The order of 2 forms of HNP, by two-sided energy bounds

A. HNP lies in the yz plane, with z pointing from N to P and H on the +y side. It has N–H = 1.03 Å, N–P = 1.56 Å and ∠HNP = 125°. Its state is the lowest ²A′ in Cs, from 6a′² 7a′² 8a′² 9a′² 2a″² 10a′¹.
B. HPN lies in the yz plane, with z pointing from P to N and H on the +y side. It has P–H = 1.46 Å, P–N = 1.57 Å and ∠HPN = 100°. Its state is the lowest ²A′ in Cs, from 6a′² 7a′² 8a′² 9a′² 2a″² 10a′¹.

At each geometry Ĥ is the Coulomb Hamiltonian of 11 electrons (12 more are frozen) in 9 orbitals: the highest occupied orbitals of restricted Hartree–Fock in cc-pVTZ, and the virtual combinations that complete the STO-3G space by largest overlap. Its rounded integrals define a finite-basis problem, not the continuum one. Bound the energy differences, in mEh, from k Lanczos steps on each Hartree–Fock (HF) determinant. Bounds are rounded outwards. Widths are taken from the printed bounds; other table entries, intermediate steps and diagnostics use unrounded values.

As exceptions, Ritz differences, bounds on differences and percentages based on them come from bounds that are already rounded. The percentage after “at least” is rounded down.

Count each spectrum from its own HF energy (−395.751 Eh for A), so that the first Lanczos element is a₁ = 0. Later diagonal elements are a_k, and off-diagonal ones b_k. β is the second level rounded down, proved by an untimed Cholesky factorization of the whole matrix with its lowest state lifted. Percentages are the largest uncertified weights of excitations.
form | HF energy | states | second level | β | largest part of b₁² | b₁ | a₂ | b₂
A | 0 | 3080 | 76% 9a′ → 10a′ | 85 | 11% 2a″² → 3a″² | 379.09 | 1836.69 | 823.04
B | 32.6169 | 3080 | 53% 9a′ → 10a′ | 21 | 14% 2a″² → 3a″² | 349.00 | 1549.01 | 724.52

The lowest Ritz value U is an upper bound, and Temple's U − σ²/(β − U) a lower one. Lehmann's, the best from the same moments, is the lowest level after adding the diagonal element that makes β an eigenvalue. Take k = 2. For A, U = 1836.69/2 − √(1836.69²/4 + 379.09²) ≈ −75.17, with the residual σ = 823.04×75.17/√(379.09² + 75.17²) = 160.08, so Temple gives −75.17 − 160.08²/160.17 ≈ −235.2. Lehmann's extra element is 85 + 823.04²/(1836.69 − 85 + 379.09²/85) = 281.8, which gives −212.2. For B, U = 1549.01/2 − √(1549.01²/4 + 349.00²) ≈ −75.00, with the residual σ = 724.52×75.00/√(349.00² + 75.00²) = 152.22, so Temple gives −75.00 − 152.22²/96.00 ≈ −316.4. Lehmann's extra element is 21 + 724.52²/(1549.01 − 21 + 349.00²/21) = 92.6, which gives −282.4.

To enclose the difference between B and A (uncertified, 30.36), start from that of the HF energies, add a bound on the first one's correlation energy, and subtract the opposite bound on the second's. The correlation energies shown use Lehmann's bound:
k | ms | correlation, A | correlation, B | Ritz difference (no bound) | Temple | Lehmann | width/difference
1 | 28 | [−1690.8, 0] | [−5800.1, 0] | 32.6 | [−5767.5, 1723.5] | [−5767.5, 1723.5] | 250
2 | 55 | [−212.2, −75.1] | [−282.4, −74.9] | 32.8 | [−208.7, 193.0] | [−174.7, 170.0] | 11
3 | 85 | [−122.6, −85.6] | [−135.7, −86.3] | 31.92 | [−36.3, 85.2] | [−17.5, 69.0] | 2.8
4 | 120 | [−103.1, −89.2] | [−109.4, −90.0] | 31.82 | [−2.5, 55.8] | [12.4, 45.8] | 1.1
6 | 200 | [−94.2, −91.5] | [−98.2, −93.0] | 31.12 | [17.7, 36.8] | [25.9, 33.9] | 0.26
8 | 270 | [−92.77, −92.18] | [−96.0, −94.1] | 30.70 | [25.19, 32.19] | [28.79, 31.29] | 0.082
10 | 330 | [−92.56, −92.39] | [−95.17, −94.57] | 30.44 | [28.48, 31.02] | [29.83, 30.61] | 0.026
12 | 400 | [−92.498, −92.459] | [−94.84, −94.68] | 30.40 | [30.065, 30.504] | [30.235, 30.435] | 0.0066
16 | 510 | [−92.481, −92.477] | [−94.739, −94.722] | 30.37 | [30.290, 30.386] | [30.354, 30.376] | 0.00072

Against the uncertified −92.48 and −94.73, the printed upper bounds at k = 4 are off by 3.28 and 4.73, which cancel to 1.45 in their difference. In the enclosure they add, along with Lehmann's 10.62 and 14.67, to 33.3 before its own rounding. The first row to prove that B lies above A is k = 4. Correlation within this space lowers the difference by at least 6.8%.

form | largest weights (uncertified) | correlation, k = 16 | above A | kJ/mol | CCSD(T), kJ/mol
A | 92% ROHF and 2.2% 2a″² → 3a″² | [−92.481, −92.477] | 0 | 0 | 0
B | 90% ROHF and 2.7% 2a″² → 3a″² | [−94.739, −94.722] | [30.354, 30.376] | [79.69, 79.76] | 103.2

No other symmetry of the same spin in this space falls below these bounds. The last column, uncertified, correlates the valence electrons in all of cc-pVTZ. It puts B 29% above the middle of its interval, an effect of the small space that the bounds do not cover.